Weighted Anderson clusters for the spin-(1, ½, 1) Heisenberg three-leg ladder

Each cell n ∈ ℤ has spins aₙ, bₙ and cₙ of lengths 1, ½ and 1 (ħ = 1), and

H = Σₙ [aₙ·aₙ₊₁ + bₙ·bₙ₊₁ + cₙ·cₙ₊₁ + 2 (aₙ·bₙ + bₙ·cₙ)].

Bound the ground-state energy per cell, e, by sharing each coupling among its copies in a finite cluster, equally and then optimally.

Gaps and percentage ranges come from the printed, rounded bounds, and the ranges are rounded outwards (lower ends down, upper ends up).

If the translates of K add up to H, then e is at least K's lowest level. All bounds are verified and rounded outwards. On the consecutive sites b₁, c₁, a₂, b₂, c₂, a₃ (written b₁…a₃), equal shares give

K = a₂·a₃ + b₁·b₂ + c₁·c₂ + 2 a₂·b₂ + b₁·c₁ + b₂·c₂.

The lowest sectors of K begin at −6.594 for total spin 0 (9 multiplets), −6.117 for 1 (21), −4.722 for 2 (21) and −2.885 for 3 (13). So e ≥ −6.594.

The lowest multiplet has ⟨b₁·c₁⟩ = −0.83 and ⟨b₂·c₂⟩ = −0.59. To first order, moving part of a positive coupling to a copy with a higher mean raises the level. Optimizing and rounding gives

K = a₂·a₃ + b₁·b₂ + c₁·c₂ + 2 a₂·b₂ + 2 b₂·c₂.

The lowest sectors of K begin at −6.4681 for total spin 0, −6.181 for 1, −5.183 for 2 and −3.514 for 3. So e ≥ −6.469.

Matrix-product states of bond dimension χ give e ≤ −4.896 (χ = 2), −5.293 (χ = 4), −5.428 (χ = 8), −5.460 (χ = 16), −5.473 (χ = 32) and −5.476 (χ = 48). For 7 of the 13 clusters tried, picked by their results, the table has the lower bound with equal shares, that level's total spin, and the bound with optimized shares. A gap is the distance to −5.476 as a fraction of |e| ≈ 5.476.

cluster | spins | states | equal shares | total spin | gap | optimized | gap | time
a₁…c₂ | 6 | 324 | −6.469 | 0 | 18% | −6.469 | 18% | 0.02 s
a₁…a₃ | 7 | 972 | −6.053 | 1 | 11% | −6.042 | 10% | 0.08 s
a₁…b₃ | 8 | 1944 | −6.171 | ½ | 13% | −6.012 | 9.8% | 0.2 s
b₁…c₃ | 8 | 1944 | −6.171 | ½ | 13% | −6.012 | 9.8% | 0.2 s
c₁…a₄ | 8 | 2916 | −5.874 | 0 | 7.3% | −5.835 | 6.6% | 0.2 s
a₁…c₃ | 9 | 5832 | −5.740 | 3/2 | 4.8% | −5.686 | 3.8% | 0.4 s
a₁…a₄ | 10 | 17496 | −5.766 | ½ | 5.3% | −5.681 | 3.7% | 1 s

So −5.681 ≤ e ≤ −5.476. The lower bound comes from the row a₁…a₄, whose shares are listed below. On c₁…a₄ optimizing gains 0.039. With the rest kept equal, reweighting aₙ·aₙ₊₁ and cₙ·cₙ₊₁ alone recovers 38% of the unrounded gain; aₙ·bₙ and bₙ·cₙ alone, 81% (separate gains need not add up).

On a₁…a₄, the rounded shares below, listed from left to right, prove e ≥ −5.681. At the optimum, some state of the lowest level gives all copies of a term one mean. The means are uncertified.

term | copies' means at equal shares | new shares | common mean at the optimum | trial state
aₙ·aₙ₊₁ | −1.42, −1.11, −1.58 | 0.41, 0.5, 0.09 | −1.321 | −1.230
bₙ·bₙ₊₁ | −0.26, −0.26 | 0.48, 0.52 | −0.249 | −0.224
cₙ·cₙ₊₁ | −1.39, −1.37 | 0.5, 0.5 | −1.346 | −1.230
aₙ·bₙ | −0.72, −0.71, −0.64 | 0.2, 1.45, 0.35 | −0.692 | −0.698
bₙ·cₙ | −0.70, −0.61, −0.75 | 0.21, 1.5, 0.29 | −0.690 | −0.698

The classical energy is −4.25, so fluctuations deepen it by 28.8 to 33.7%. Linear spin-wave theory gives −5.3964, above [−5.681, −5.476].

With coupling J on aₙ·bₙ and bₙ·cₙ, the cluster b₁…a₃ has these rounded best shares. The upper bounds use χ ≤ 16.

J | equal-share bound | shares of bₙ·cₙ | e ≥ | e ≤
0.5 | −4.887 | 0, 0.5 | −4.886 | −3.540
1 | −5.297 | 0, 1 | −5.279 | −4.119
3 | −8.116 | 0, 3 | −7.836 | −6.885
4 | −9.706 | 0, 4 | −9.258 | −8.340